A Landau-level droplet of seven bosons at L = 19 with V₀, V₂ and V₄ repulsion: bounds from smaller clusters

Seven bosons in the plane are restricted to one Landau level, with orbitals of angular momentum 0, 1, 2, … and total angular momentum L = 19, which leaves 300 states. A pair of relative angular momentum m (even) has the energy V_m = 1 at m = 0, 0.5 at m = 2, 0.25 at m = 4 and 0 beyond. Bound the least interaction energy E.

Bounds are rounded outwards (lower ones down, upper ones up), the certificate's constant down, and the first term of each S(x) up. Gaps come from the printed numbers.

The energy is Σ V_m n_m, where n_m ≥ 0 is the mean number of pairs with that m, so conditions on the n_m bound it from below. The m of the 21 pairs sum to 7/2 times the part of L that isn't in the centre of mass, so Σ m n_m ≤ 7·19/2 = 66.5, a mean m ≤ 19/6. The optimum, on the convex hull of V_m, is n₂ = 14.875 and n₆ = 6.125, with V₂ = 0.5 and V₆ = 0, so E ≥ 14.875·0.5 + 6.125·0 → 7.43.

The guiding-centre structure factor at wave number √x is a mean square. Averaged over directions, that says S(x) = 3.5 exp(x/2) + Σ n_m L_m(x) ≥ 0, with Laguerre's L_m. With the first term rounded up, that optimum has S(1.2) ≈ 6.38 + 14.875·(−0.680) + 6.125·0.016 ≈ −3.6. Imposing it at 19 points up to x = 5 gives 7.93, at n₀ ≈ 1.99, n₂ ≈ 11.89 and n₆ ≈ 7.12 (rounded afterwards). The rounded certificate is V_m ≥ 0.8458 − 0.1344 m + 0.1542 L_m(1) for m = 0, 2, …, 18, so E ≥ 21·0.8458 − 0.1344·66.5 − 0.1542·5.78 ≥ 7.93.

Clusters give another bound. Let e_k(M) be the least energy of k particles with angular momentum M. Any k of the seven have the same energy per pair as the whole, and a mean internal M ≤ 19(k − 1)/6, so the lower convex hull of e_k over all M ≤ 19 bounds that energy. Only M near the mean are listed, but the hull also takes in the others, bounded by diagonalization or by the hull for k − 1.
k = 3, mean M ≤ 19/3: for M = 2 to 11, e₃ ≥ 2.25, 1.875, 1.7812, 1.5468, 1.125, 1.1249, 0.8437, 0.5856, 0.5856, 0.5833. The hull rests on M = 6 and 9, so E ≥ (21/3)·[(8/9)·1.125 + (1/9)·0.5856] ≥ 7.45.
k = 4, mean M ≤ 19/2: for M = 5 to 14, e₄ ≥ 3.9999, 3.3454, 3.0937, 2.683, 2.4776, 2.3307, 2.0061, 1.669, 1.669, 1.4866. The hull rests on M = 8 and 12, so E ≥ (21/6)·[(5/8)·2.683 + (3/8)·1.669] ≥ 8.05.
k = 5, mean M ≤ 38/3: for M = 8 to 17, e₅ ≥ 5.6017, 5.2526, 4.8575, 4.608, 4.1431, 3.9906, 3.6121, 3.2369, 3.2259, 3.0476. The hull rests on M = 12 and 15, so E ≥ (21/10)·[(7/9)·4.1431 + (2/9)·3.2369] ≥ 8.27.
k = 6, mean M ≤ 95/6: for M = 11 to 19, e₆ ≥ 8.1176, 7.5616, 7.3401, 6.781, 6.3152, 6.1342, 5.7239, 5.2382, 5.2382. The hull rests on M = 15 and 18, so E ≥ (21/15)·[(13/18)·6.3152 + (5/18)·5.2382] ≥ 8.42.

From above, the best single configuration, in the orbitals 1¹ 3⁶ (exponents are occupations), has n₀, n₂, …, n₁₄ ≈ 7.69, 2.81, 5.81, 4.69, 0, 0, 0, 0 and, from all its unrounded n_m, E ≤ 10.55. Diagonalization gives 4.75, 5.01, 6.10, 4.58, 0.51, 0.04, 0.004, 0.0004 and E ≤ 8.78.
bound | largest matrix | E ≥ | gap/8.78 | time
pairs | 1 | 7.43 | 15% | –
pairs and S(x) | 1 | 7.93 | 9.7% | 2 ms
k = 3 | 19 | 7.45 | 15% | 10 ms
k = 4 | 54 | 8.05 | 8.3% | 20 ms
k = 5 | 164 | 8.27 | 5.8% | 30 ms
k = 6 | 235 | 8.42 | 4.1% | 30 ms

For L = 16 to 21, the best of these methods, rerun at each L, put E in [9.81, 10.03], [9.32, 9.50], [8.84, 8.95], [8.42, 8.78], [8.00, 8.25], [7.58, 7.70]. So it falls strictly on reaching L = 17, 18, 19, 20 and 21, where the lowest state can't be a centre-of-mass excitation.